Certified correlations of the spin-½ Heisenberg chain of corner-sharing hexagons

Each cell n ∈ ℤ has spins aₙ, bₙ, cₙ, dₙ and fₙ of length ½ (ħ = 1), and

H = Σₙ [aₙ·bₙ + aₙ·cₙ + dₙ·aₙ₊₁ + fₙ·aₙ₊₁ + 1.5 (bₙ·dₙ + cₙ·fₙ)].

Bound the mean of O = bₙ·cₙ, averaged over n, in every ground state, and then other correlations.

Bounds, including those on probabilities, are rounded outwards (lower ones down, upper ones up). Widths and probabilities come from the printed bounds.

The spectrum of O runs from −0.75 to 0.25. A matrix-product state of bond dimension χ = 48 has energy at most U = −2.983 per cell. A ground state of H is a trial state for H + tΣₙO, so if that operator's energy is at least L(t), then t⟨O⟩ ≥ L(t) − U.

For t = 2, that operator is the sum of the translates of

K = a₁·b₁ + a₁·c₁ + d₁·a₂ + f₁·a₂ + 1.5 b₁·d₁ + 1.5 c₁·f₁ + 2 b₁·c₁.

The sectors of K begin at −(9 + 2√3)/4 ≈ −3.11603 for total spin 0, −2.710 for 1, −1.25 for 2 and 2.25 for 3. So ⟨O⟩ ≥ (−3.117 + 2.983)/2 ≥ −0.067.

For t = −2, take

K = 0.44 a₁·b₁ + 0.56 a₂·b₂ + 0.44 a₁·c₁ + 0.56 a₂·c₂ + d₁·a₂ + f₁·a₂ + 1.5 b₁·d₁ + 1.5 c₁·f₁ − 2.22 b₁·c₁ + 0.22 b₂·c₂.

The lowest sectors of K begin at −3.412 for total spin 0, −3.421 for 1 and −2.675 for 2. So ⟨O⟩ ≤ (−3.421 + 2.983)/(−2) ≤ 0.219.

Averaged over translations, any state's density matrix on the consecutive sites a₁, b₁, c₁, d₁, f₁, a₂, b₂, c₂, d₂, f₂, a₃ (written a₁…a₃) has equal marginals on its first and last six spins. Minimizing the energy over all such matrices, at round values of t picked with hindsight from the optimization below, gives:

t | L(t) | ⟨O⟩
−5 | −4.036 | ≤ 0.211
−2 | −3.378 | ≤ 0.198
−1 | −3.189 | ≤ 0.206
0.5 | −2.981 | ≥ 0.004
1 | −2.949 | ≥ 0.034
2 | −2.986 | ≥ −0.002

With t optimized for each side, and shown rounded, the interval closes as follows. Each row rests on separate certificates, which are not printed. At infinite t, H drops out, which leaves a bound on O alone, such as an end of its spectrum. Widths are fractions of the operator's spectral range.

best cluster tried of each length, by L(0) | L(0) | best t (lower, upper) | ⟨O⟩ | width | time
a₁…a₂ | −3.301 | 2.12, −∞ | −0.066 to 0.25 | 32% | 0.05 s
a₁…b₂ | −3.197 | 1.8639, −8.9 | −0.054 to 0.242 | 30% | 0.05 s
a₁…c₂ | −3.083 | 1.334, −3.05 | −0.008 to 0.215 | 22% | 0.08 s
b₁…f₂ | −3.082 | 1.33, −3.0 | −0.007 to 0.215 | 22% | 0.2 s
a₁…f₂ | −3.082 | 1.329, −3.0 | −0.007 to 0.215 | 22% | 0.4 s
a₁…a₃ | −3.036 | 1.02, −1.8 | 0.034 to 0.198 | 16% | 1 s

Without any U, a₁…a₃ allows −0.75 to 0.25; with U = −1.74999 (χ = 1), −0.521 to 0.25; with U = −2.419 (χ = 2), −0.261 to 0.25; with U = −2.931 (χ = 4), −0.010 to 0.219; with U = −2.975 (χ = 8), 0.026 to 0.202.

The same method bounds other means. The last two columns, from the density matrix that gives L(0) and from the trial state, are uncertified.

operator | spectral range | proved on a₁…a₃ | width | at L(0) | trial state
aₙ·bₙ | 1 | −0.447 to −0.159 | 29% | −0.308 | −0.291
bₙ·dₙ | 1 | −0.695 to −0.479 | 22% | −0.602 | −0.606
bₙ·cₙ | 1 | 0.034 to 0.198 | 16% | 0.127 | 0.123
cₙ·dₙ | 1 | −0.258 to −0.016 | 24% | −0.134 | −0.128
fₙ·bₙ₊₁ | 1 | 0.012 to 0.195 | 18% | 0.120 | 0.101
aₙ·dₙ | 1 | 0.105 to 0.238 | 13% | 0.188 | 0.179
cₙ·bₙ₊₁ | 1 | −0.245 to 0.012 | 26% | −0.118 | −0.093
aₙ·aₙ₊₁ | 1 | −0.338 to −0.094 | 24% | −0.222 | −0.191
aₙ·bₙ₊₁ | 1 | 0.012 to 0.212 | 20% | 0.134 | 0.091

These averages over n have consequences. The spins bₙ and dₙ are entangled for at least some n, as −0.479 < −0.25, the limit for separable states, and form a singlet with mean probability 72.9 to 94.5%. The sign of ⟨cₙ·bₙ₊₁⟩ stays open.